Bk²⁷⁺ with a weaker or stronger exclusion principle

The berkelium ion Bk²⁷⁺ has 70 electrons and a fixed nucleus, with H = Σᵢ(−½∇ᵢ² − 97/rᵢ) + W (continuum, nonrelativistic, atomic units), where W sums 1/rᵢⱼ over 2415 pairs. Suppose that the electrons were fermions with g spin states: g = 2 is the real case, and g = 70 has the same lowest energy as bosons. Bound the lowest energy E(g) for g = 1, 2, 3, 8, 12 and 70.

Bounds on energies and on their ratios are rounded outwards (lower ones down, upper ones up). Gaps and percentages come from the printed numbers.

Without W, shell n holds gn² particles at −4704.5/n²:

g | shell populations | Σ 1/(2n²) | E(g) ≥
1 | 1, 4, 9, 16, 25, 15 | 65/24 | −25483
2 | 2, 8, 18, 32, 10 | 21/5 | −39518
3 | 3, 12, 27, 28 | 43/8 | −50574
8 | 8, 32, 30 | 29/3 | −90954
12 | 12, 48, 10 | 113/9 | −118136
70 | 70 | 35 | −329315

Smearing the 70 electrons to Gaussians of width s lowers their repulsion, and their difference from a screening charge (charges q shaped like exp(−r²/a²)) has a positive Coulomb energy. Dropping that square gives Onsager's inequality W ≥ Σᵢu(rᵢ) − D, with u(r) = maxₛ[Σq erf(r/√(a² + s²))/r − 1/(√(2π)s)] and D = ΣΣqq′/√(π(a² + a′²)). That leaves independent electrons, whose lowest levels we add up. This holds for every g, with g(2l + 1) places in each level of −½∇² − 97/r + u.

For g = 1, (q, a) = (2.9, 0.03), (10.8, 0.1), (27, 0.28), (29.2, 0.67) gives D ≤ 5775.32 and, per electron, the lower bounds 1s −4363.48, 2s −883.37, 2p³ −872.86, 3s −289.02, 3p³ −282.62, 3d⁵ −270.05, 4s −112.63, 4p³ −108.91, 4d⁵ −101.65, 4f⁷ −91.24, 5s −50.06, 5p³ −47.99, 5d⁵ −43.97, 5f⁷ −38.24, 5g⁹ −31.03, 6s −26.14, 6p³ −25.05, 6d⁵ −22.97, 6f⁶ −20.10, so E(1) ≥ −13236.42 − 5775.32 ≥ −19012. Hartree–Fock for 1s 2s 2p³ 3s 3p³ 3d⁵ 4s 4p³ 4d⁵ 4f⁷ 5s 5p³ 5d⁵ 5f⁷ 5g⁹ 6s 6p³ 6d⁵ 6f⁶ gives E(1) ≤ −18811.

For g = 2, (q, a) = (3.2, 0.02), (13, 0.071), (31.5, 0.21), (22, 0.46) gives D ≤ 9130.88 (the unrounded sum of self-energies near 204, 950, 1885, 420 and cross terms near 636, 539, 173, 2084, 693, 1546) and, per electron, the lower bounds 1s² −4181.80, 2s² −762.08, 2p⁶ −741.62, 3s² −217.96, 3p⁶ −207.42, 3d¹⁰ −187.20, 4s² −76.94, 4p⁶ −71.86, 4d¹⁰ −62.20, 4f¹⁴ −48.75, 5s² −35.54, 5p⁶ −33.29, 5d² −29.16, so E(2) ≥ −20108.60 − 9130.88 ≥ −29240. Hartree–Fock for [Xe] 4f¹⁴ 5d² gives E(2) ≤ −28811.

For g = 3, (q, a) = (2.3, 0.013), (8.2, 0.041), (24.8, 0.11), (34.6, 0.32) gives D ≤ 11704.38 and, per electron, the lower bounds 1s³ −4040.03, 2s³ −681.24, 2p⁹ −652.05, 3s³ −181.75, 3p⁹ −168.44, 3d¹⁵ −143.22, 4s³ −63.86, 4p⁹ −58.42, 4d¹⁵ −48.55, 4f −36.18, so E(3) ≥ −25723.56 − 11704.38 ≥ −37428. Hartree–Fock for 1s³ 2s³ 2p⁹ 3s³ 3p⁹ 3d¹⁵ 4s³ 4p⁹ 4d¹⁵ 4f gives E(3) ≤ −36808.

For g = 8, (q, a) = (3, 0.0088), (5.2, 0.019), (26.9, 0.053), (34.4, 0.18) gives D ≤ 21710.22 and, per electron, the lower bounds 1s⁸ −3559.65, 2s⁸ −471.10, 2p²⁴ −412.62, 3s⁸ −112.64, 3p²² −95.72, so E(8) ≥ −45155.84 − 21710.22 ≥ −66867. Hartree–Fock for 1s⁸ 2s⁸ 2p²⁴ 3s⁸ 3p²² gives E(8) ≤ −65463.

For g = 12, (q, a) = (4.5, 0.0084), (7.7, 0.019), (41.5, 0.061), (16, 0.18) gives D ≤ 30146.67 and, per electron, the lower bounds 1s¹² −3260.68, 2s¹² −354.60, 2p³⁶ −283.68, 3s¹⁰ −90.47, so E(12) ≥ −54500.54 − 30146.67 ≥ −84648. Hartree–Fock for 1s¹² 2s¹² 2p³⁶ 3s¹⁰ gives E(12) ≤ −82654.

For g = 70, (q, a) = (3.4, 0.005), (21.2, 0.011), (30.4, 0.019), (14.9, 0.034) gives D ≤ 109783.64 (the unrounded sum of self-energies near 922, 16300, 19405, 2605 and cross terms near 6731, 5936, 1663, 33124, 9974, 13123) and, per electron, the lower bounds 1s⁷⁰ −1419.97, so E(70) ≥ −99397.90 − 109783.64 ≥ −209182. Hartree–Fock for 1s⁷⁰ gives E(70) ≤ −201585. By hand, 70 copies of exp(−ζr) with ζ = 97 − 5 × 69/16 = 75.4375 give −70ζ²/2 ≤ −199178.

Each gap, split by evaluating the steps in the determinant, against its exchange and self-interaction energy X (uncertified):

g | gap | gap/upper bound's size | smearing loss | dropped square | the rest | X | gap/X
1 | 201 | 1.1% | 74 | 125 | 2 | 350 | 0.57
2 | 429 | 1.5% | 187 | 238 | 4 | 443 | 0.97
3 | 620 | 1.7% | 277 | 338 | 5 | 504 | 1.2
8 | 1404 | 2.1% | 616 | 777 | 11 | 696 | 2.0
12 | 1994 | 2.4% | 850 | 1130 | 14 | 823 | 2.4
70 | 7597 | 3.8% | 2941 | 4597 | 59 | 1577 | 4.8

Thomas–Fermi theory would make E proportional to g^(2/3), which ratios of the bounds can test.

g | (g/2)^(2/3) | E(g)/E(2), certified | that scaling is
1 | 0.630 | 0.643 to 0.660 | too small
3 | 1.310 | 1.258 to 1.300 | too large
8 | 2.520 | 2.238 to 2.321 | too large
12 | 3.302 | 2.826 to 2.939 | too large
70 | 10.700 | 6.894 to 7.261 | too large

So the exclusion principle costs Bk²⁷⁺ between 172345 and 180371 hartree.